Two qubits with XX coupling, and one mode with tilted coupling

With Pauli matrices X, Y, Z and an untruncated oscillator a, in units of a's quantum,
H = 1.5(Z₁ + Z₂) + 0.25X₁X₂ + a†a + (0.4(X₁ + X₂) + 0.2(Z₁ + Z₂))(a + a†).
Bound the ground energy E from below, by sums of squares and by constraints on the ground state's moments.

Bounds are rounded outwards (lower ones down, upper ones up). Gaps and percentages come from the printed numbers.

H is real and commutes with the relabelling (2 → 1, 1 → 2). A Ritz state with up to 10 quanta gives E ≤ −3.29522011, which is S ≈ 0.285 below the uncoupled level at −3.010. Dropping the square A†A with A = 0.4(X₁ + X₂) + 0.2(Z₁ + Z₂) + a leaves −0.4 + 1.5(Z₁ + Z₂) − 0.07X₁X₂ − 0.16(X₁Z₂ + Z₁X₂) − 0.08Z₁Z₂, so E ≥ −3.4970, a gap of 0.71 S.

Any other squares A†A may be dropped too, if what remains acts on the qubits alone. Letting A combine a, a† and qubit operators of the same symmetry gives −3.2978, closing 99% of that gap. Further terms in A, the best pair first, with the runners-up in brackets:
X₁X₂a and X₁X₂a†: −3.2970, 99% closed (in their place, the pair with Z₁Z₂a would reach about −3.2973 and that with Y₁Y₂a −3.2976).
(X₁a + X₂a) and (X₁a† + X₂a†): −3.295249, 99.99% closed (in their place, the pair with Y₁Y₂a would reach about −3.296760 and that with Z₁Z₂a −3.296760).

Pruned and rounded, such a certificate is H = R + Σ Qᵢⱼvᵢ†vⱼ, with Q positive semidefinite and given by its lower triangle:
v = (X₁ + X₂, i(Y₁ + Y₂), Z₁ + Z₂, a, a†),
Q = [0.49; −0.427, 0.387; 0.014, 0.014, 0.054; 0.265, −0.127, 0.215, 0.956; 0.135, −0.127, −0.015, 0, 0.044].
Expanding reproduces H's terms with oscillators, here up to adjoints and relabelling:
X₁a: 0.265 + 0.135 = 0.4
Z₁a: 0.215 − 0.015 = 0.2
a†a: 0.956 + 0.044 = 1
iY₁a: 0.127 − 0.127 = 0
What remains is R = −1.906 − 0.028(X₁ + X₂) + 0.646(Z₁ + Z₂) − 0.73X₁X₂ − 0.028(X₁Z₂ + Z₁X₂) − 0.774Y₁Y₂ − 0.108Z₁Z₂, whose lowest eigenvalue gives E ≥ −3.308. This short version closes 94% of the first gap.

Allowing every A that is linear in the oscillator is the same as minimizing ⟨H⟩ over moments of degree 2 with all ⟨A†A⟩ ≥ 0, and gives −3.2952214. An eigenstate also has ⟨[H, O]⟩ = 0.
A ground state has ⟨O†[H, O]⟩ ≥ 0 as well, since O cannot lower its energy. One case limits the fourth moment:
O = a²: ⟨0.8(X₁a†²a + X₂a†²a) + 0.4(Z₁a†²a + Z₂a†²a) + 2a†²a²⟩ ≤ 0.

In the table O runs over the products whose commutator fits the degree, and ⟨Oᵢ†[H, Oⱼ]⟩ is a positive matrix. A row keeps the bound from a subset of its constraints if that came out higher.
constraints | moments | lower bound | gap/S | time
degree 2: squares | 33 | −3.2952214 | 4.5e-6 | 10 ms
and [H, O] | 33 | −3.29522081 | 2.5e-6 | 10 ms
and O†[H, O] | 33 | −3.29522081* | 2.5e-6 | 40 ms
degree 4: squares alone | 80 | −3.2952214 | 4.5e-6 | 30 ms
and O†[H, O] for O = a² | 80 | −3.29522063 | 1.8e-6 | 40 ms
and [H, O] | 80 | −3.29522020 | 3.2e-7 | 30 ms
and O†[H, O] | 80 | −3.29522015* | 1.4e-7 | 0.1 s
*Proved, but the solver was too inaccurate to tell whether these constraints give more.
Squares of degree 4 alone gain nothing, as their quartic terms cannot cancel. The solver's residuals are bounded with the ground state's ‖aᵏψ‖ ≤ 1.2ᵏ, which follows from taking those powers for O. Maximizing ⟨H⟩ under the last row's constraints gives E ≤ −3.2952201 with no trial state.

With ⟨H⟩ held below the Ritz bound, the sixth row encloses these moments of the equal mixture of ground states:
moment | first row's optimum (uncertified) | proved
⟨Z₁⟩ | −0.967 | [−0.9674, −0.9673]
⟨X₁X₂⟩ | −0.001 | [−0.0013, −0.0012]
⟨X₁a⟩ | −0.183 | [−0.1831, −0.1830]
⟨Z₁a⟩ | −0.509 | [−0.5091, −0.5090]
⟨a²⟩ | 0.350 | [0.3501, 0.3502]
⟨a†a⟩ | 0.307 | [0.3074, 0.3075]